A lower bound worked in full for AsO₂ with O1–As–O2 at 180°, (5e, 4o)

The model geometry is C2v, with these bond lengths in Å: each As–O 1.63. Angle: O1–As–O2 126°. From there the angle O1–As–O2 is set to 180°. H is the Coulomb Hamiltonian of 5 electrons in the 4 natural orbitals of a ²A₂ CASSCF/cc-pVDZ solution, with 22 inner orbitals (11 a₁, 1 a₂, 3 b₁, 7 b₂) kept full.

Orbitals (C2v labels; main atomic weights):
1 (a₁): mainly s; As 4s 69%, O 2p 15%
2 (b₁): π(As–O); O 2p 56%, As 4p 43%
3 (a₂): nonbonding π; O 2p 99%
4 (b₁): π*(As–O); As 4p 56%, O 2p 44%

With E_pq = Σ_σ a†_pσ a_qσ, and leaving out the constant energy of the nuclei and inner orbitals, H = Σ h_pq E_pq + ½ Σ (pq|rs)(E_pq E_rs − δ_qr E_ps). The integrals below, rounded to whole millihartrees (mEh), define this finite model, whose lower bounds say nothing about the continuum. Those not related to them by permutation symmetry are zero.
h₁₁ = −1781, h₂₂ = −1808, h₃₃ = −1773, h₄₄ = −1542, h₂₄ = 49
(11|11) = 394, (22|22) = 361, (33|33) = 469, (44|44) = 378, (11|22) = 350, (11|33) = 333, (11|44) = 363, (22|33) = 384, (22|44) = 365, (33|44) = 383
(12|12) = 35, (13|13) = 10, (14|14) = 58, (23|23) = 182, (24|24) = 90, (34|34) = 144
(11|24) = 22, (12|14) = 34, (22|24) = −27, (23|34) = −157, (24|33) = −102, (24|44) = −20

Enclose its lowest doublet energy E by a trial state and a certificate short enough to check.

Energy bounds are rounded outwards (lower ones down, upper ones up), and floors on eigenvalues and the certificate's constant are rounded down. Gaps come from the printed energies.

The determinant Φ with occupations |2210⟩ has E₀ = 2h₁₁ + 2h₂₂ + h₃₃ + (11|11) + (22|22) + 4(11|22) + 2(11|33) + 2(22|33) − 2(12|12) − (13|13) − (23|23) = −5624. These orthogonal functions have its spin:
E₃₂E₄₃Φ, with squared norm 2 and coupling to Φ −h₂₄ − 2(11|24) + (12|14) − (22|24) + 2(23|34) − (24|33) = −244
E₄₂²Φ/2, with coupling to Φ (24|24) = 90, lies −2h₂₂ + 2h₄₄ − (22|22) + (44|44) − 4(11|22) + 4(11|44) − 2(22|33) + 2(33|44) + 2(12|12) − 2(14|14) + (23|23) − (34|34) = 591 above it
E₄₁²Φ/2, with coupling to Φ (14|14) = 58
On Φ and these, H − E₀ has the lower triangle [0; −244, 1038; 90, 220, 591; 58, 34, 35, 378]. The coefficients 1, 0.24, −0.21, −0.13 give E ≤ −5624 − 100.1465/1.1762 ≤ −5709.14. Full CI, which is numerically exact, gives E ≤ −5723.403, so the correlation energy E₀ − E is 99.403 mEh.

On 5 electrons, H is a sum over pairs of K = (h + h′)/4 + v, where h and h′ act on the pair's two electrons and v is their repulsion. A doublet has on average 4 singlet and 6 triplet pairs. Each costs at least K's lowest eigenvalue for its spin (the D condition). The normalized pair 11 has 2×(−1781)/4 + 394 = −496.5, and 12 has (−1781 − 1808)/4 + 350 ± 35. Here are K's blocks, as rounded lower triangles, each with a floor on its eigenvalues that was proved by exact elimination.
Singlet 11, 22, 24, 33, 44: [−496.5; 35.0, −543.0; 48.1, −20.9, −382.5; 10.0, 182.0, −222.0, −417.5; 58.0, 90.0, −11.0, 144.0, −393.0] ≥ −726.7
Singlet 12, 14: [−512.3; 68.3, −409.8] ≥ −546.5
Singlet 13: −545.5
Singlet 23, 34: [−329.3; −246.8, −301.8] ≥ −562.8
Triplet 12, 14: [−582.3; 0.3, −525.8] ≥ −582.4
Triplet 13: −565.5
Triplet 23, 34: [−693.3; −67.3, −589.8] ≥ −726.5
Triplet 24: −562.5
So E ≥ −4×726.7 − 6×726.5 = −7265.8, a gap of 1552% of the correlation energy.

Holes give the Q condition. The full shell has the Fock elements F₁₁ = −1781 + 394 + 2×350 − 35 + 2×333 − 10 + 2×363 − 58 = 602, F₂₂ = −1808 + 361 + 2×350 − 35 + 2×384 − 182 + 2×365 − 90 = 444, F₃₃ = −1773 + 469 + 2×333 − 10 + 2×384 − 182 + 2×383 − 144 = 560, F₄₄ = −1542 + 378 + 2×363 − 58 + 2×365 − 90 + 2×383 − 144 = 766 and F₂₄ = −35, and the energy tr(h + F) = −4532. Its 3 holes have −F for h and the same repulsion, and form 1.5 singlet and 1.5 triplet pairs.
Singlet 11, 22, 24, 33, 44: [−208.0; 35.0, −83.0; 48.1, −13.4, −150.0; 10.0, 182.0, −222.0, −91.0; 58.0, 90.0, −3.5, 144.0, −388.0] ≥ −477.9
Singlet 12, 14: [−138.0; 73.5, −263.0] ≥ −297.0
Singlet 13: −238.0
Singlet 23, 34: [64.0; −241.5, −136.0] ≥ −297.4
Triplet 12, 14: [−208.0; 5.5, −379.0] ≥ −379.2
Triplet 13: −258.0
Triplet 23, 34: [−300.0; −72.5, −424.0] ≥ −457.4
Triplet 24: −330.0
So E ≥ −4532 − 1.5×477.9 − 1.5×457.4 ≥ −5935.0, a gap of 213%.

Subtracting squares first does better. Let γ_pq = ⟨E_pq⟩ and Γ_pq,rs = Σ_στ ⟨a†_pσ a†_qτ a_sτ a_rσ⟩ = Γ_qp,sr = Γ_rs,pq in a real state, so that ⟨H⟩ = Σ h_pq γ_pq + ½ Σ (pr|qs) Γ_pq,rs. ‖B‖² is ⟨B†B⟩ summed over any spin components, P†_pq = a†_p↑a†_q↓ + a†_q↑a†_p↓ (one term if p = q), and σ_pq = a†_p σ a_q with Pauli's matrices.
s₁ = ‖E₃₄ − 0.88E₂₃ + 0.47E₄₃ − 0.47E₃₂‖² = 0.2209γ₂₂ + 0.9953γ₃₃ + γ₄₄ − 0.94γ₂₄ + 0.9953Γ₂₃,₃₂ + 1.2209Γ₃₄,₄₃ + 0.8272Γ₂₂,₃₃ − 1.7672Γ₂₃,₃₄ − 2.2018Γ₂₄,₃₃ + 0.94Γ₃₃,₄₄
s₂ = ‖P†₃₃ + 0.68P†₂₂ + 0.21P†₄₄‖² = 1.5065 − 0.4624γ₂₂ − γ₃₃ − 0.0441γ₄₄ + 0.2312Γ₂₂,₂₂ + 0.5Γ₃₃,₃₃ + 0.02205Γ₄₄,₄₄ + 0.68Γ₂₂,₃₃ + 0.1428Γ₂₂,₄₄ + 0.21Γ₃₃,₄₄
s₃ = ‖P†₂₃ − 0.54P†₃₄‖² = 2.5832 − γ₂₂ − 1.2916γ₃₃ − 0.2916γ₄₄ + 1.08γ₂₄ + Γ₂₃,₂₃ + Γ₂₃,₃₂ + 0.2916Γ₃₄,₃₄ + 0.2916Γ₃₄,₄₃ − 1.08Γ₂₃,₃₄ − 1.08Γ₂₃,₄₃
s₄ = ‖P†₁₂ + 0.63P†₁₄‖² = 2.7938 − 1.3969γ₁₁ − γ₂₂ − 0.3969γ₄₄ − 1.26γ₂₄ + Γ₁₂,₁₂ + Γ₁₂,₂₁ + 0.3969Γ₁₄,₁₄ + 0.3969Γ₁₄,₄₁ + 1.26Γ₁₂,₁₄ + 1.26Γ₁₂,₄₁
s₅ = ‖P†₂₄ − 0.89P†₃₃‖² = 2.7921 − γ₂₂ − 0.7921γ₃₃ − γ₄₄ + Γ₂₄,₂₄ + Γ₂₄,₄₂ + 0.39605Γ₃₃,₃₃ − 1.78Γ₂₄,₃₃
s₆ = ‖P†₂₄ + 0.94P†₁₁ + 0.22P†₄₄‖² = 2.932 − 0.8836γ₁₁ − γ₂₂ − 1.0484γ₄₄ − 0.44γ₂₄ + 0.4418Γ₁₁,₁₁ + Γ₂₄,₂₄ + Γ₂₄,₄₂ + 0.0242Γ₄₄,₄₄ + 1.88Γ₁₁,₂₄ + 0.2068Γ₁₁,₄₄ + 0.44Γ₂₄,₄₄
s₇ = ‖P†₁₃‖² = 2 − γ₁₁ − γ₃₃ + Γ₁₃,₁₃ + Γ₁₃,₃₁
s₈ = ‖P†₂₂ + 0.54P†₁₁ + 0.3P†₄₄‖² = 1.3816 − 0.2916γ₁₁ − γ₂₂ − 0.09γ₄₄ + 0.1458Γ₁₁,₁₁ + 0.5Γ₂₂,₂₂ + 0.045Γ₄₄,₄₄ + 0.54Γ₁₁,₂₂ + 0.162Γ₁₁,₄₄ + 0.3Γ₂₂,₄₄
s₉ = ‖E₁₄ + 0.21E₄₁‖² = 0.0441γ₁₁ + γ₄₄ + 1.0441Γ₁₄,₄₁ + 0.42Γ₁₁,₄₄
s₁₀ = ‖σ₂₄ − 0.41σ₄₄ + 0.26σ₃₃ − 0.14σ₄₂‖² = 0.0588γ₂₂ + 0.2028γ₃₃ + 3.5043γ₄₄ + 0.3444γ₂₄ − 2.0392Γ₂₄,₂₄ − 1.0196Γ₂₄,₄₂ − 0.2028Γ₃₃,₃₃ + 0.2132Γ₃₄,₃₄ + 0.4264Γ₃₄,₄₃ − 0.5043Γ₄₄,₄₄ + 0.84Γ₂₂,₄₄ − 0.8944Γ₂₃,₃₄ − 0.4472Γ₂₃,₄₃ + 2.1156Γ₂₄,₄₄

In ⟨H⟩ − 66s₁ − 166s₂ − 131.1s₃ − 54.4s₄ − 62.7s₅ − 47s₆ − 29.4s₇ − 55s₈ − 53s₉ − 29s₁₀, these coefficients change:
constant: −1.5065×166 − 2.5832×131.1 − 2.7938×54.4 − 2.7921×62.7 − 2.932×47 − 2×29.4 − 1.3816×55 ≥ −1188.38
γ₁₁: −1781 + 1.3969×54.4 + 0.8836×47 + 29.4 + 0.2916×55 − 0.0441×53 ≈ −1620.38
γ₂₂: −1808 − 0.2209×66 + 0.4624×166 + 131.1 + 54.4 + 62.7 + 47 + 55 − 0.0588×29 ≈ −1397.33
γ₃₃: −1773 − 0.9953×66 + 166 + 1.2916×131.1 + 0.7921×62.7 + 29.4 − 0.2028×29 ≈ −1430.18
γ₄₄: −1542 − 66 + 0.0441×166 + 0.2916×131.1 + 0.3969×54.4 + 62.7 + 1.0484×47 + 0.09×55 − 53 − 3.5043×29 ≈ −1578.56
γ₂₄: 98 + 0.94×66 − 1.08×131.1 + 1.26×54.4 + 0.44×47 − 0.3444×29 ≈ 97.69
Γ₁₁,₁₁: 197 − 0.4418×47 − 0.1458×55 ≈ 168.22
Γ₁₂,₁₂: 350 − 54.4 = 295.6
Γ₁₂,₂₁: 35 − 54.4 = −19.4
Γ₁₃,₁₃: 333 − 29.4 = 303.6
Γ₁₃,₃₁: 10 − 29.4 = −19.4
Γ₁₄,₁₄: 363 − 0.3969×54.4 ≈ 341.41
Γ₁₄,₄₁: 58 − 0.3969×54.4 − 1.0441×53 ≈ −18.93
Γ₂₂,₂₂: 180.5 − 0.2312×166 − 0.5×55 ≈ 114.62
Γ₂₃,₂₃: 384 − 131.1 = 252.9
Γ₂₃,₃₂: 182 − 0.9953×66 − 131.1 ≈ −14.79
Γ₂₄,₂₄: 365 − 62.7 − 47 + 2.0392×29 ≈ 314.44
Γ₂₄,₄₂: 90 − 62.7 − 47 + 1.0196×29 ≈ 9.87
Γ₃₃,₃₃: 234.5 − 0.5×166 − 0.39605×62.7 + 0.2028×29 ≈ 132.55
Γ₃₄,₃₄: 383 − 0.2916×131.1 − 0.2132×29 ≈ 338.59
Γ₃₄,₄₃: 144 − 1.2209×66 − 0.2916×131.1 − 0.4264×29 ≈ 12.83
Γ₄₄,₄₄: 189 − 0.02205×166 − 0.0242×47 − 0.045×55 + 0.5043×29 ≈ 196.35
Γ₁₁,₂₂: 35 − 0.54×55 = 5.3
Γ₁₁,₂₄: 68 − 1.88×47 = −20.36
Γ₁₁,₄₄: 58 − 0.2068×47 − 0.162×55 − 0.42×53 ≈ 17.11
Γ₁₂,₁₄: 44 − 1.26×54.4 ≈ −24.54
Γ₁₂,₄₁: 68 − 1.26×54.4 ≈ −0.54
Γ₂₂,₃₃: 182 − 0.8272×66 − 0.68×166 ≈ 14.52
Γ₂₂,₄₄: 90 − 0.1428×166 − 0.3×55 − 0.84×29 ≈ 25.44
Γ₂₃,₃₄: −314 + 1.7672×66 + 1.08×131.1 + 0.8944×29 ≈ −29.84
Γ₂₃,₄₃: −204 + 1.08×131.1 + 0.4472×29 ≈ −49.44
Γ₂₄,₃₃: −314 + 2.2018×66 + 1.78×62.7 ≈ −57.08
Γ₂₄,₄₄: −40 − 0.44×47 − 2.1156×29 ≈ −122.03
Γ₃₃,₄₄: 144 − 0.94×66 − 0.21×166 = 47.1
Sharing each, unrounded, among its equal moments gives new integrals, and a new K.
Singlet 11, 22, 24, 33, 44: [−473.76; 5.30, −469.42; −14.40, −20.91, −419.67; 10.00, 14.52, −40.36, −449.99; 17.11, 25.44, −69.02, 47.10, −396.58] ≥ −478.42
Singlet 12, 14: [−478.23; −0.33, −477.25] ≥ −478.34
Singlet 13: at least −478.44
Singlet 23, 34: [−468.77; −27.43, −400.77] ≥ −478.46
Triplet 12, 14: [−439.43; 0.21, −439.40] ≥ −439.63
Triplet 13: at least −439.64
Triplet 23, 34: [−439.19; −2.41, −426.42] ≥ −439.63
Triplet 24: at least −439.41
So E ≥ −1188.38 − 4×478.46 − 6×439.64 = −5740.06, a gap of 17%, and with the short trial state −5740.06 ≤ E ≤ −5709.14.

What each square buys, with the weights optimized afresh each time:
square | E ≥ with those up to it | E ≥ with all but it
s₁ | −6193 | −6163
s₂ | −6115 | −5972
s₃ | −5994 | −5956
s₄ | −5904.8 | −5871.4
s₅ | −5870.1 | −5827.5
s₆ | −5841.3 | −5812.7
s₇ | −5826.8 | −5787.0
s₈ | −5816.4 | −5813.3
s₉ | −5779.4 | −5816.4
s₁₀ | −5739.0 | −5779.4

A semidefinite program over all squares of aa, a†a† and a†a (DQG) certifies −5729.10 (a gap of 5.7%, in 0.02 s). Adding T1 and T2′, the sums of two squares of cubic operators whose three-electron terms cancel, gives −5723.425 (a gap of 0.022%, in 0.04 s).